Two-mode Dicke model of 4 + 50 qubits

Qubits with Pauli matrices X, Y, Z form groups of N = 4 and 50, and Σₛ sums over group s. They couple to two untruncated modes through q = a + a†, q′ = b + b† and yₛ = ΣₛXᵢ/√Nₛ. In units of a's quantum,
H = a†a + 4b†b + 0.125Σ₁Zᵢ + Σ₂Zᵢ + 0.4qy₁ + 0.4qy₂ + 0.3q′y₂.
Enclose the ground energy E over all spin sectors, and ⟨q²⟩.

Bounds are rounded outwards (lower ones down, upper ones up), and product states' energies are rounded up. Gaps come from the printed numbers.

With |A|² = A†A, a†a = |a − a†|²/4 + q²/4 − 1/2, so the commuting coordinates x = (q, q′, y₁, y₂) have the potential xᵀKx/4, with K = [1, 0, 0.8, 0.8; 0, 4, 0, 0.6; 0.8, 0, 0, 0; 0.8, 0.6, 0, 0]. The qubits' splittings are Δ = 0.25, 2. If each group were an oscillator (Holstein–Primakoff), the squared frequencies would be the eigenvalues of diag(1, 4, 0.25, 2)(K + diag(0, 0, 0.25, 2)), so z⁴ − 21.0625z³ + 80.9925z² − 42.43z − 7.2392 = 0 and z ≈ −0.135, 0.794, 4.17, 16.2. A negative root means that ⟨X⟩ = 0 is unstable at large N, so there is no estimate. A product state with ⟨X⟩ = 0.965, 0.136, and each mode in its best Gaussian state, gives E ≤ −51.0252. Ritz's method on 18480 permutation-symmetric states about ⟨X⟩ = 0 gives E ≤ −51.1134, a gain of C ≈ 0.0882.

From below, subtract |A|²/4 for one operator A on each mode and each qubit, as if the ground state were a Gaussian in x.
For a: A = (a − a†) + 0.909q − 0.011q′ + 0.939y₁ + 0.285y₂. Its commutator leaves (0.909 − 1)/2 = −0.0455.
For b: A = 2(b − b†) − 0.023q + 1.994q′ + 0.019y₁ + 0.204y₂. Its commutator leaves (3.988 − 4)/2 = −0.006.
For a qubit of group 1: A = −icY + 0.979(X − y₁/√4) + (0.122q + 0.001q′ + 0.191y₁ − 0.018y₂)/√4. Its own X has the weight 0.979 + (0.191 − 0.979)/4 = 0.782, so c = 0.25/0.782 ≈ 0.31969 makes the commutator supply 0.125Z. In the sum over the group, Σ(X − y/√N)² = N − y² and its cross terms cancel, so the group costs 4(c² + 0.979²)/4 ≤ 1.0607.
For a qubit of group 2: A = −icY + 1.423(X − y₂/√50) + (0.397q + 0.142q′ − 0.194y₁ + 1.378y₂)/√50. Its own X has the weight 1.423 + (1.378 − 1.423)/50 = 1.4221, so c = 2/1.4221 ≈ 1.40637, and the cost is 50(c² + 1.423²)/4 ≤ 50.0351.
Let W's rows be the linear forms in x that end each A. What is left of K is
K + diag(0, 0, 0.979², 1.423²) − WᵀW = [0.000697, −0.000635, 0.000602, 0.000757; −0.000635, 0.003678, −0.0002, 0.000701; 0.000602, −0.0002, 0.002242, −0.000721; 0.000757, 0.000701, −0.000721, 0.00288].
That is positive semidefinite, with the nonzero pivots 7.0e-4, 0.0031, 0.0017, 4.1e-5, so E ≥ −0.0455 − 0.006 − 1.0607 − 50.0351 = −51.1473.

With more digits, and with parts of W left out:
restriction | lower bound | gap/C | time
no x in the modes' A (adiabatic) | −53.526 | 27 | 20 ms
W diagonal | −52.640 | 17 | 10 ms
no q or q′ in the qubits' A | −51.273 | 1.8 | 20 ms
no y in the modes' A | −51.525 | 4.7 | 20 ms
no restriction | −51.1448 | 0.36 | 20 ms

Re-optimized squares give H + 0.05q² ≥ −50.8985 and H − 0.05q² ≥ −51.584. Subtracting E ≤ −51.1134 and dividing shows 4.298 ≤ ⟨q²⟩ ≤ 9.412 in the ground state, where a's vacuum has 1.

With one thing changed, and C taken afresh in each row:
change | product state's ⟨X⟩ | its energy | oscillator estimate | E | gap/C
mode–qubit couplings × 0.25 | 0, 0 | −50.5000000 | −50.5128655 | [−50.5127600, −50.5127501] | 7.8e-4
× 0.5 | 0, 0 | −50.50000 | −50.56377 | [−50.55903, −50.55857] | 0.0079
× 0.75 | 0.824, 0.053 | −50.583 | unstable | [−50.699, −50.686] | 0.13
× 1.5 | 0.998, 0.546 | −55.024 | unstable | [−55.196, −55.140] | 0.48
× 2 | 1, 0.848 | −70.657 | unstable | [−70.824, −70.718] | 1.7
each N × 4 | 0.965, 0.136 | −204.101 | unstable | [−204.212, −204.184] | 0.34
each N × 20 | 0.965, 0.136 | −1020.505 | unstable | [−1020.614, −1020.588] | 0.31